Barta's bound for the XY model on a 14-site fragment of the honeycomb lattice

For 14 spins 1/2, H = Σ (SᵢˣSⱼˣ + SᵢʸSⱼʸ) over 14 bonds: 1–3, 2–4, 3–4, 4–5, 5–6, 5–7, 6–8, 7–9, 8–10, 9–10, 9–12, 11–12, 11–13, 12–14. Bound the lowest energy E with total Sᶻ = 0, and the step from E to the lowest energy with Sᶻ = 1.

Bounds are rounded outwards (lower ones down, upper ones up) unless marked “about”, and the stars' minima are rounded down. Errors and the step's range come from the printed bounds.

Rotating the sublattice {1,4,6,7,10,12,13} by π about z (Marshall) makes every exchange element −1/2, so E ≥ min Hψ/ψ for any ψ > 0 on the 3432 configurations with 7 spins down. If a counts antiparallel bonds, ψ = 1 has Hψ/ψ = −0.5a. As a is at most 14 and averages 14×2×7×7/(14×13) = 98/13, −7 ≤ E ≤ −3.769.

Take ψ = tᵃ with t = 1.19. Exchanging an antiparallel bond's spins adds −½t^(the change in a) to the diagonal energy. The worst configuration at each a:
a | configurations | down spins of the worst | Hψ/ψ
14 | 2 | {1,4,6,7,10,12,13} | −½(2t⁻¹ + 4t⁻² + 6t⁻³ + 2t⁻⁴) ≥ −4.532
13 | 8 | {2,3,5,8,9,12,13} | −½(1 + 5t⁻¹ + 3t⁻² + 3t⁻³ + t⁻⁴) ≥ −4.800
12 | 32 | {1,4,5,8,9,12,13} | −½(2 + 8t⁻¹ + 2t⁻²) ≥ −5.068
11 | 120 | {1,4,5,8,9,11,12} | −½(t² + t + 1 + 6t⁻¹ + 2t⁻²) ≥ −5.031
10 | 318 | {2,3,6,7,8,11,12} | −½(t² + 2t + 3 + 4t⁻¹) ≥ −5.079
9 | 560 | {1,2,6,7,8,11,12} | −½(2t² + 3t + 2 + 2t⁻¹) ≥ −5.042
8 | 702 | {1,2,6,7,9,11,12} | −½(t³ + 2t² + 3t + 1 + t⁻¹) ≥ −4.964
7 | 684 | {3,4,5,6,8,11,12} | −½(t³ + 3t² + 2t + 1) ≥ −4.657
6 | 572 | {1,5,6,7,9,11,12} | −½(t⁴ + t³ + 2t² + 2t) ≥ −4.452
5 | 288 | {2,4,5,7,9,10,13} | −½(t⁴ + 2t³ + t² + t) ≥ −3.991
4 | 106 | {1,3,6,8,10,11,13} | −½(4t³) ≥ −3.371
3 | 36 | {1,5…10} | −½(2t⁴ + t) ≥ −2.601
2 | 4 | {1…7} | −½(t³ + t²) ≥ −1.551
So E ≥ −5.079. Raising t worsens the row a = 10, and lowering it a = 12. Numerically, those values of a hold 25% and 10% of the true state's weight.

For comparison, a star of d bonds with Sᶻ = m has its lowest level at −Δ/4 − ½√((d+1)²/4 + (Δ² − 1)m²) if |m| ≤ (d − 1)/2, where Δ = 0 is the zz coupling. Its polarized states, at Δd/4, lie higher. H is the sum of the stars of 1, 2 and 3 bonds around {1,4,6,7,10,12,13}, with the minima −2/4, −½√(1.5² − 1×0.5²) and −4/4, so E ≥ −2×0.5 − 3×0.708 − 2×1 = −5.124.

The eigenvector certifies −4.46963 ≤ E ≤ −4.46962. Barta's and Rayleigh's bounds, each optimized, with parameters counted after symmetry and errors relative to that upper end:
  tᵃ (1 parameter): −5.077 (14%) and −4.221 (5.6%)
  a factor per bond (7 parameters): −4.822 (7.9%) and −4.338 (2.9%)
  + pairs at distance 2 (17 parameters, 0.2 s): −4.623 (3.4%) and −4.405 (1.4%)
  + all pairs (41 parameters, 0.4 s): −4.541 (1.6%) and −4.4678 (0.041%)
Rayleigh's best t is about 1.300, and at its unrounded value Barta's bound is about −5.6.

With 6 spins down, such functions give [−4.405, −4.3154]. So by them alone the step lies between −4.405 + 4.4678 = 0.0628 and −4.3154 + 4.541 = 0.2256. That sector's eigenvector certifies [−4.32050, −4.32049], and the two eigenvectors narrow the difference to [0.14912, 0.14914].